Two-mode Dicke model of 2 + 1 qubits with a diamagnetic term

Qubits with Pauli matrices X, Y, Z form groups of N = 2 and 1, and Σₛ sums over group s. They couple to two untruncated modes through q = a + a†, q′ = b + b† and yₛ = ΣₛXᵢ/√Nₛ. In units of a's quantum,
H = a†a + 4b†b + Σ₁Zᵢ + 2Σ₂Zᵢ + 0.25q² + 0.25qy₁ + 0.4qy₂ + 0.25q′y₂.
Enclose the ground energy E over all spin sectors, and ⟨q²⟩.

Bounds and percentage ranges are rounded outwards (lower ends down, upper ends up), and product states' energies are rounded up. Gaps and percentage errors come from the printed numbers.

With |A|² = A†A, a†a = |a − a†|²/4 + q²/4 − 1/2, so the commuting coordinates x = (q, q′, y₁, y₂) have the potential xᵀKx/4, with K = [2, 0, 0.5, 0.8; 0, 4, 0, 0.5; 0.5, 0, 0, 0; 0.8, 0.5, 0, 0]. The qubits' splittings are Δ = 2, 4. If each group were an oscillator (Holstein–Primakoff), the squared frequencies would be the eigenvalues of diag(1, 4, 2, 4)(K + diag(0, 0, 2, 4)), so z⁴ − 38z³ + 448.94z² − 1700.8z + 1726.16 = 0 and z ≈ 1.61, 4.21, 14.1, 18.1. The unrounded roots estimate E as (Σ√z − 11)/2 − 4 ≈ −3.836443. A product state with ⟨X⟩ = 0, 0, and each mode in its best Gaussian state, gives E ≤ −3.79289. Ritz's method on 2976 permutation-symmetric states about it gives E ≤ −3.83578, a gain of C ≈ 0.0429.

From below, subtract |A|²/4 for one operator A on each mode and each qubit, as if the ground state were a Gaussian in x.
For a: A = (a − a†) + 1.366q − 0.007q′ + 0.15y₁ + 0.151y₂. Its commutator leaves (1.366 − 1)/2 = 0.183.
For b: A = 2(b − b†) − 0.014q + 1.996q′ + 0.001y₁ + 0.126y₂. Its commutator leaves (3.992 − 4)/2 = −0.004.
For a qubit of group 1: A = −icY + 1.422(X − y₁/√2) + (0.211q + 1.413y₁ − 0.005y₂)/√2. Its own X has the weight 1.422 + (1.413 − 1.422)/2 = 1.4175, so c = 2/1.4175 ≈ 1.410935 makes the commutator supply Z. In the sum over the group, Σ(X − y/√N)² = N − y² and its cross terms cancel, so the group costs 2(c² + 1.422²)/4 ≤ 2.00642.
For the single qubit: A = −icY + 0.297q + 0.124q′ − 0.008y₁ + 2.01y₂, with c = 4/2.01. Adding 2.021²(y₂² − 1)/4 = 0 makes its cost (c² + 2.021²)/4 ≤ 2.01119.
Let W's rows be the linear forms in x that end each A. What is left of K is
K + diag(0, 0, 1.422², 2.021²) − WᵀW = [0.001118, 0.000678, −0.000653, −0.000417; 0.000678, 0.000559, 0.000046, 0.000321; −0.000653, 0.000046, 0.00295, 0.000369; −0.000417, 0.000321, 0.000369, 0.005639].
That is positive semidefinite, with the nonzero pivots 0.0011, 1.5e-4, 0.0012, 0.0012, so E ≥ 0.183 − 0.004 − 2.00642 − 2.01119 = −3.83861.

With more digits, and with parts of W left out:
restriction | lower bound | gap/C | time
no x in the modes' A (adiabatic) | −6.501 | 62 | 20 ms
W diagonal | −4.664 | 19 | 20 ms
no q or q′ in the qubits' A | −3.922 | 2.0 | 20 ms
no y in the modes' A | −3.861 | 0.59 | 20 ms
no restriction | −3.83603 | 0.0058 | 20 ms
The oscillator estimate is too low by 0.96% to 1.6% of C.

Re-optimized squares give H + 0.05q² ≥ −3.79923 and H − 0.05q² ≥ −3.87503. Subtracting E ≤ −3.83578 and dividing shows 0.731 ≤ ⟨q²⟩ ≤ 0.785 in the ground state, where a's vacuum has 1.

With one thing changed, and C taken afresh in each row:
change | product state's energy (⟨X⟩ = 0) | oscillator estimate | E | gap/C
mode–qubit couplings × 0.25 | −3.7928932 | −3.7955034 | [−3.7955025, −3.7955011] | 5.4e-4
× 0.5 | −3.792893 | −3.803418 | [−3.803395, −3.803380] | 0.0014
× 0.75 | −3.792893 | −3.816901 | [−3.816779, −3.816704] | 0.0031
× 1.5 | −3.7928 | −3.8974 | [−3.8949, −3.8933] | 0.016
× 2 | −3.7928 | −4.0021 | [−3.9897, −3.9831] | 0.035
each N × 4 | −15.792893 | −15.836443 | [−15.836339, −15.836271] | 0.0016
each N × 20 | −79.792893 | −79.836443 | [−79.836424, −79.836408] | 3.7e-4